Lower bounds from spin-reflection positivity for an open sawtooth chain of 7 triangles in the attractive Hubbard model

The 15 sites have one orbital each, and the 21 bonds are 1–2–…–8, 1–9, 2–9, 2–10, 3–10, 3–11, 4–11, 4–12, 5–12, 5–13, 6–13, 6–14, 7–14, 7–15 and 8–15. The Hamiltonian is H = −t Σ hᵢⱼ + U Σ nᵢ↑nᵢ↓, where hᵢⱼ = Σσ (c†ᵢσ cⱼσ + h.c.) hops along a bond. Here t = 1 and U = −8, so energies are in units of t.

E(N) is the lowest energy of this finite lattice model with N electrons. We certify E(6) and its even neighbours.

Bounds are rounded outwards (lower ones down, upper ones up), unless marked ≈. Differences and percentages come from the printed numbers.

Every multiplet of 6 electrons has a state with three of each spin. Its amplitudes form a 455×455 matrix W, indexed by the up and down occupations a and b. H acts as L(W) = TW + WT + D∘W, where T is the one-body operator for three spinless fermions, ∘ multiplies entries and D(a, b) = −8a·b. So D is minus a Gram matrix.

Replacing a Hermitian W by |W| can't raise that term and changes no other, so some lowest state has W₀ ⪰ 0 (Lieb). If W ≻ 0 and L(W) ⪰ eW, then E(6) tr(W₀W) = tr(W₀L(W)) ≥ e tr(W₀W). This matrix form of Barta's bound needs only 455×455 factorizations for 207,025 amplitudes. The one-electron levels are −3.112, −2.755, −2.218, −1.578, −0.941, −0.421, −0.102, 1 (twice), 1.249, 1.293, 1.382, 1.535, 1.741 and 1.926. W = 1 has L(W) = 2T − 24, so the lowest three give e ≈ 2×(−8.085) − 24 = −40.170. The best determinant found gives −27.36858 and a converged Lanczos vector −28.91497. Errors below are measured from the latter, as shares of the correlation energy between the two, 1.54639.

The matrix exp(−βT) is a number-projected BCS state, and multiplying its entries by exp(−gD), a Gutzwiller factor, keeps it positive. With tr W² = 1 and δ = 10⁻⁷ added to the diagonal, the largest e and the Rayleigh quotient bracket E(6) (a dash is below −100):

β | g = 0 | g = 0.05 | g = 0.1 | g = 0.2 | g = 0.3
0.1 | [−34.9, −26.4] | [−36.3, −25.7] | [−37.5, −25.2] | [−38.9, −24.5] | [−40, −24.2]
0.2 | [−31.2, −27.7] | [−33.3, −27.0] | [−35.1, −26.2] | [−37.6, −25.1] | [−39.0, −24.5]
0.3 | [−37.7, −27.96] | [−31.0, −27.8] | [−33.1, −27.1] | [−36.4, −25.6] | [−38.3, −24.8]
0.5 | [−82, −26.7] | [−36.5, −28.17] | [−30.4, −28.16] | [−34.3, −26.6] | [−37.2, −25.3]
1 | [–, −23.6] | [−57, −26.7] | [−34.0, −28.38] | [−32.2, −27.8] | [−35.5, −26.1]
2 | [–, −22.2] | [−67, −25.4] | [−45, −27.6] | [−37.2, −28.06] | [−36.1, −26.4]

The best lower bound here, at β = 0.5 and g = 0.1, errs by 96%, and the best upper bound, at β = 1 and g = 0.1, by 35%. Lanczos vectors grown from W = 1 needn't be positive, so δ is tuned for their lower bounds.

steps | least eigenvalue of W | δ | E(6) ≥ | error | E(6) ≤ | error
4 | 0.005 | 0.03 | −31.16 | 145% | −28.102 | 53%
8 | −0.02 | 0.1 | −33.29 | 283% | −28.759 | 10%
12 | −0.005 | 0.03 | −34.48 | 360% | −28.885 | 1.9%
16 | −0.001 | 0.01 | −34.02 | 330% | −28.9087 | 0.41%
24 | −10⁻⁴ | 0.001 | −31.61 | 174% | −28.91488 | 0.0058%
32 | −10⁻⁵ | 10⁻⁴ | −30.29 | 89% | −28.91496 | 0.00065%

After 101 Lanczos steps, W's eigenvalues begin 0.569, 0.322, 0.248, 0.232 and 0.183. With δ = 10⁻¹⁰ it proves −28.91498 ≤ E(6) ≤ −28.91497, in 2.0 s. Other sectors go the same way.

N | size of W | free electrons | E(N) ≥ | E(N) ≤ | E(N) − E(N − 2)
2 | 15 | −6.224 | −9.8573 | −9.8572 | –
4 | 105 | −11.734 | −19.5457 | −19.5456 | [−9.6885, −9.6883]
6 | 455 | −16.170 | −28.9150 | −28.9149 | [−9.3694, −9.3692]
8 | 1365 | −19.326 | −37.8361 | −37.8359 | [−8.9212, −8.9209]

So at N = 6 the next pair costs 0.4480 to 0.4485 more than the last, against 1.280 for free electrons.